Local energies for Rydberg atoms with blockade on the Petersen graph

The bonds ⟨ij⟩ are 1–2, 1–5, 1–6, 2–3, 2–7, 3–4, 3–8, 4–5, 4–9, 5–10, 6–8, 6–9, 7–9, 7–10, 8–10. Each atom is 0 or 1 (excited, at energy δ), and bonded atoms are never both excited. Each allowed flip has amplitude −g. Enclose the lowest eigenvalue E₀ for
  (a) g = 1; δ = 2
  (b) g = 1; δ = −4
  (c) g = 1; δ = −3

Bounds are rounded outwards (lower ones down, upper ones up). Percentages come from the rounded numbers as printed.

(a) No off-diagonal element is positive, so by Perron–Frobenius some ground state is nonnegative and has every symmetry. Up to the site permutations (1 2 3 4 9 6)(5 7 8), (1 3)(4 6)(5 8) and (1 10)(2 8)(6 7), the amplitudes (with their weights) are ψ₁ on 0000000000 (1), ψ₂ on 1000000000 (10), ψ₃ on 1010000000 (30), ψ₄ on 1010001000 (10), ψ₅ on 1010000010 (20), ψ₆ on 1010000011 (5). The weight w counts the configurations that share an amplitude. H is symmetric for the squared norm Σ wψ², and ⟨H⟩ = Σ wψ(Hψ)/Σ wψ². On the amplitudes, H acts as
  (Hψ)₁ = −10ψ₂
  (Hψ)₂ = −ψ₁ + 2ψ₂ − 6ψ₃
  (Hψ)₃ = −2ψ₂ + 4ψ₃ − ψ₄ − 2ψ₅
  (Hψ)₄ = −3ψ₃ + 6ψ₄
  (Hψ)₅ = −3ψ₃ + 6ψ₅ − ψ₆
  (Hψ)₆ = −4ψ₅ + 8ψ₆
The row sums are −10, −5, −1, 3, 2, 4, so E₀ ≥ −10 (Gershgorin).

For any positive ψ, the lowest level is a weighted average of the entry-by-entry ratios Hψ/ψ, as the overlap of ψ with that nonnegative ground state shows. So the least ratio is a lower bound (Barta), while ⟨H⟩ is an upper bound. ψ = (5, 2, 1, 1, 1, 1) gives Hψ = (−20, −7, −3, 3, 2, 4), with ratios −4, −3.5, −3, 3, 2, 4. The least gives E₀ ≥ −4, and ⟨H⟩ = (−100 − 140 − 90 + 30 + 40 + 20)/(25 + 40 + 30 + 10 + 20 + 5) = −24/13 ≤ −1.8461.

ψ = (15, 5, 2, 1, 1, 1) gives Hψ = (−50, −17, −5, 0, −1, 4), with ratios of about −3.33, −3.4, −2.5, 0, −1, 4. The least gives E₀ ≥ −17/5 = −3.4, and ⟨H⟩ = (−750 − 850 − 300 − 20 + 20)/(225 + 250 + 120 + 10 + 20 + 5) = −190/63 ≤ −3.0158.

ψ = (76, 24, 8, 3, 3, 2) gives Hψ = (−240, −76, −25, −6, −8, 4), with ratios of about −3.16, −3.17, −3.125, −2, −2.67, 2. The least gives E₀ ≥ −19/6 ≥ −3.1667, and ⟨H⟩ = (−18240 − 18240 − 6000 − 180 − 480 + 40)/(5776 + 5760 + 1920 + 90 + 180 + 20) ≤ −3.1354.

Hence −3.1667 ≤ E₀ ≤ −3.1354, a gap of 1.0% of the trial energy's depth below the best unsymmetrized configuration (at 0). Numerically (uncertified) E₀ ≈ −3.1412, so the lower bound has 81% of the slack.

(b) Now
  (Hψ)₁ = −10ψ₂
  (Hψ)₂ = −ψ₁ − 4ψ₂ − 6ψ₃
  (Hψ)₃ = −2ψ₂ − 8ψ₃ − ψ₄ − 2ψ₅
  (Hψ)₄ = −3ψ₃ − 12ψ₄
  (Hψ)₅ = −3ψ₃ − 12ψ₅ − ψ₆
  (Hψ)₆ = −4ψ₅ − 16ψ₆
The row sums are −10, −11, −13, −15, −16, −20, so E₀ ≥ −20.

ψ = (1, 1, 1, 1, 2, 6) gives Hψ = (−10, −11, −15, −15, −33, −104), with ratios of about −10, −11, −15, −15, −16.5, −17.33. The least gives E₀ ≥ −52/3 ≥ −17.3334, and ⟨H⟩ = (−10 − 110 − 450 − 150 − 1320 − 3120)/(1 + 10 + 30 + 10 + 80 + 180) = −5160/311 ≤ −16.5916.

ψ = (1, 1, 1, 1, 3, 12) gives Hψ = (−10, −11, −17, −15, −51, −204), with ratios −10, −11, −17, −15, −17, −17. The least gives E₀ ≥ −17, and ⟨H⟩ = (−10 − 110 − 510 − 150 − 3060 − 12240)/(1 + 10 + 30 + 10 + 180 + 720) = −5360/317 ≤ −16.9085.

ψ = (2, 3, 6, 4, 21, 86) gives Hψ = (−30, −50, −100, −66, −356, −1460), with ratios of about −15, −16.67, −16.67, −16.5, −16.95, −16.98. The least gives E₀ ≥ −730/43 ≥ −16.9768, and ⟨H⟩ = (−60 − 1500 − 18000 − 2640 − 149520 − 627800)/(4 + 90 + 1080 + 160 + 8820 + 36980) ≤ −16.9627.

Hence −16.9768 ≤ E₀ ≤ −16.9627, a gap of 1.5% of the trial energy's depth below the best unsymmetrized configuration (at −16). Numerically E₀ ≈ −16.9635, so the lower bound has 94% of the slack.

(c) Now
  (Hψ)₁ = −10ψ₂
  (Hψ)₂ = −ψ₁ − 3ψ₂ − 6ψ₃
  (Hψ)₃ = −2ψ₂ − 6ψ₃ − ψ₄ − 2ψ₅
  (Hψ)₄ = −3ψ₃ − 9ψ₄
  (Hψ)₅ = −3ψ₃ − 9ψ₅ − ψ₆
  (Hψ)₆ = −4ψ₅ − 12ψ₆
The row sums are −10, −10, −11, −12, −13, −16, so E₀ ≥ −16.

ψ = (1, 1, 1, 1, 2, 6) gives Hψ = (−10, −10, −13, −12, −27, −80), with ratios of about −10, −10, −13, −12, −13.5, −13.33. The least gives E₀ ≥ −27/2 = −13.5, and ⟨H⟩ = (−10 − 100 − 390 − 120 − 1080 − 2400)/(1 + 10 + 30 + 10 + 80 + 180) = −4100/311 ≤ −13.1832.

ψ = (4, 5, 7, 5, 18, 56) gives Hψ = (−50, −61, −93, −66, −239, −744), with ratios of about −12.5, −12.2, −13.29, −13.2, −13.28, −13.29. The least gives E₀ ≥ −93/7 ≥ −13.2858, and ⟨H⟩ = (−200 − 3050 − 19530 − 3300 − 86040 − 208320)/(16 + 250 + 1470 + 250 + 6480 + 15680) ≤ −13.2709.

Hence −13.2858 ≤ E₀ ≤ −13.2709, a gap of 1.2% of the trial energy's depth below the best unsymmetrized configuration (at −12). Numerically E₀ ≈ −13.2727, so the lower bound has 88% of the slack.